Temple and Schur bounds for Cu₆ as a triangular antiprism

All 6 sites are Cu²⁺ (s = 1/2). H = Σ J Sᵢ·Sⱼ over 12 bonds (model values, cm⁻¹):
J = 10 on 1–2, 1–3, 1–4, 1–5, 2–3, 2–5, 2–6, 3–4, 4–5, 4–6
J = 9 on 3–6
J = 8 on 5–6
Bound E(S), the lowest energy of total spin S, and find the ground state's spin.

Bounds are rounded outwards (lower ones down, upper ones up), and the terms of Schur's sum are rounded up. Errors and differences come from the printed numbers.

With S(…) summing spins, H is H₀ = 9 S(1,6)·S(3,5) + 10 S(1,3,5,6)·S(2,4) plus V = S₁·S₃ + S₁·S₅ − S₅·S₆. If S(1,6), S(3,5), S(1,3,5,6) and S(2,4) have spins a, b, c and d, H₀ has Kambe's levels ε = −4.5 a(a+1) − 4.5 b(b+1) − 0.5 c(c+1) − 5 d(d+1) + 5 S(S+1). Piece by piece,
  S₁·S(3,5) ≥ −(1/2)×(1 + 1) = −1
  −S₅·S₆ ≥ −(1/2)×(1/2) = −0.25
So V ≥ −1 − 0.25 = −1.25.

By Weyl, a sector's nth level is at least its nth ε − 1.25; ρ is this bound for n = 2. Its first Kambe state has ⟨H⟩ = η ≥ E, where each bond of V adds J × projection factors × the dot product of the groups it joins. V's squared elements w to other states follow from 6j symbols, and only nonzero ones are listed. Temple gives E ≥ η − Σw/(ρ − η) if η < ρ. The Schur complement gives E ≥ L if L < ρ and Σ w/(ε − 1.25 − L) ≤ η − L.

S = 0, 5 multiplets: (a, b, c, d) = (1, 1, 1, 1) at ε = −29, (0, 1, 1, 1) at −20, (1, 0, 1, 1) at −20, (1, 1, 0, 0) at −18, …
  η = −29 + 1×(1/2)×(1/2)×(−1) + 1×(1/2)×(1/2)×(−1) − 1×(1/2)×(1/2)×(−1) = −29.25, and ρ = −21.25.
  To (0, 1, 1, 1) at −20: w = (1 + 1 + 1)²×1/8 = 1.125
  To (1, 0, 1, 1) at −20: w = (1 − 1 + 1)²×1/8 = 0.125
  Temple: E ≥ −29.25 − 1.25/8 ≥ −29.407.
  Schur: L = −29.404 works, as 1.125/8.154 + 0.125/8.154 ≤ 0.13797 + 0.01533 = 0.1533 ≤ 0.154.

S = 1, 9 multiplets: (a, b, c, d) = (1, 1, 2, 1) at ε = −21, (1, 1, 1, 1) at −19, (1, 1, 0, 1) at −18, (0, 1, 1, 1) at −10, …
  η = −21 + 1×(1/2)×(1/2) + 1×(1/2)×(1/2) − 1×(1/2)×(1/2) = −20.75, and ρ = −20.25.
  Every w vanishes, so E = η.

Diagonalization certifies −29.381208 ≤ E(0) ≤ −29.381207. Errors from that upper end, relative to η − E ≈ −29.25 + 29.381207 = 0.131207, with Schur and Ritz keeping the lowest Kambe states exactly:
  Weyl: ≥ −30.25 (662%)
  Temple: ≥ −29.407 (20%)
  1 state: ≥ −29.404 (17%), ≤ −29.25 (100%)
  3 states: ≥ −29.381208 (<0.01%), ≤ −29.381207 (<0.01%)
Second-order perturbation theory, −29.25 − 1.125/9 − 0.125/9 ≈ −29.3889, is too low by 5.9% of η − E.

For other spins Weyl gives E(2) ≥ −2.25 from (1, 1, 2, 1), E(3) ≥ 27.75 from (1, 1, 2, 1). So S = 0 is lowest, by between −20.75 + 29.381207 = 8.631207 and −20.75 + 29.381208 = 8.631208 cm⁻¹.